The third electron miniband of a nonpolar GaN/AlGaN superlattice with five layers in 6 nm

At zero in-plane momentum, an electron's envelope u(z) has H = −(d/dz) p (d/dz) + V, with p = (38.1/m) meV nm² for a relative mass m. These model layers repeat without end:

layer | material | d (nm) | V (meV) | m
1 | Al0.5Ga0.5N | 0.5 | 850 | 0.26
2 | GaN | 1.5 | 0 | 0.2
3 | Al0.5Ga0.5N | 0.8 | 850 | 0.26
4 | GaN | 2 | 0 | 0.2
5 | Al0.1Ga0.9N | 1.2 | 160 | 0.21

Enclose miniband 3 for all Bloch vectors, in meV.

All bounds are rounded outwards (lower ones down, upper ones up). Widths, gaps and percentages come from the printed bounds.

A free (Neumann) cut lets u jump, so it can only lower the levels. A hard (Dirichlet) one forces u = 0, and can only raise them. Neither leaves any dependence on the Bloch vector. Cutting all five interfaces leaves boxes with levels V + p(jπ/d)², from j = 0 if free and j = 1 if hard. Here p ≈ 146.538, 190.50, 146.538, 190.50, 181.43 and pπ²/d² ≈ 5785.1, 835.63, 2259.8, 470.04, 1243.5. Rounded outwards, the free levels start 0, 0, 160, 470 and the hard ones 471, 836, 1404, 1881.

Cutting through the middles of layers 1 and 3 leaves two wells.

between layers | lowest free levels ≥ | lowest hard levels ≤
1 and 3 | 192.4, 842.2 | 393.6, 1596.4
3 and 1 | 121.0, 398.3, 791.9 | 158.3, 570.4, 1165.5

Sorted, these put miniband 3 in [398.3, 570.4] and miniband 4 above 791.9, which proves a gap between them.

Each level is certified by a count. A layer's solution with end values u and w gives ⟨H − E⟩ = a(u² + w²) − 2buw, where q = √(|E − V|/p), a = pq cot qd and b = pq/sin qd (hyperbolic if E < V). Adding these forms gives an exact Schur complement, a cyclic matrix in which neighbouring interfaces couple by −b (the last by +b if u is antiperiodic). So the levels below E number Σ ⌊qd/π⌋, over layers with E > V, plus that matrix's negative pivots (Wittrick–Williams).

By Floquet theory the bottom of miniband 3 is the third periodic level. At E = 464.2, with p and q unrounded in the later columns:

layer | E − V | q | qd | a | b
1 | −385.8 | 1.6226 | 0.811 | 354.721 | 263.235
2 | 464.2 | 1.5610 | 2.342 | −288.765 | 414.506
3 | −385.8 | 1.6226 | 1.298 | 276.084 | 140.313
4 | 464.2 | 1.5610 | 3.122 | −15187.910 | 15190.821
5 | 304.2 | 1.2949 | 1.554 | 3.982 | 234.960

From the interface before layer 1, the diagonal is 358.703, 65.956, −12.681, −14911.826, −15183.928 and the corner entry −234.960. These rounded entries have pivots 359, −127, 1338, −14927, 0.036, of the same signs as the exact ones, so the count is 0 + 2 = 2 and the bottom is above 464.2.

The top of miniband 3 is the third antiperiodic level. At E = 526.2:

layer | E − V | q | qd | a | b
1 | −323.8 | 1.4865 | 0.743 | 345.155 | 267.737
2 | 526.2 | 1.6620 | 2.493 | −417.682 | 524.118
3 | −323.8 | 1.4865 | 1.189 | 262.340 | 146.195
4 | 526.2 | 1.6620 | 3.324 | 1716.658 | −1745.610
5 | 366.2 | 1.4207 | 1.705 | −34.763 | 260.092

From the interface before layer 1, the diagonal is 310.392, −72.527, −155.342, 1978.998, 1681.895 and the corner entry 260.092. These rounded entries have pivots 310, −303, 750, 1950, −0.36, of the same signs as the exact ones, so the count is 1 + 2 = 3 and the top is below 526.2.

Bisecting on the same count gives the levels for each choice of cut:

cut at | bottom ≥ | top ≤ | excess over the last row's width | time
every interface | 160 | 1404 | 1909% | –
every barrier | 398.3 | 570.4 | 178% | 0.3 s
middle of layer 1 only | 426 | 539 | 83% | 70 ms on average
middle of layer 2 only | 284 | 811 | 751% | –
middle of layer 3 only | 453.4 | 532.8 | 28% | –
middle of layer 4 only | 286 | 732 | 620% | –
middle of layer 5 only | 462 | 743 | 354% | –
no cut | 464.20 | 526.11 | – | 49 ms

The free cut in layer 1 loses about 38 at the bottom. Adding γu² just after it and subtracting γu² just before it changes nothing in the uncut crystal, but makes the bound 456.12 at γ = −140, 464.20 at γ = −270 and 430.24 at γ = −540 meV nm. These γ are chosen from the uncut crystal's edge state, as about half, once and twice its p(du/dz)/u ≈ −271 there.

With no cut, the bottom is also at most 464.21 and the top at least 526.10, so the width lies in [61.89, 61.91]. Miniband 2 ends in [282.31, 282.32], so the gap below lies in [181.88, 181.90]. Miniband 4 starts in [810.83, 810.84], so the gap above lies in [284.72, 284.74].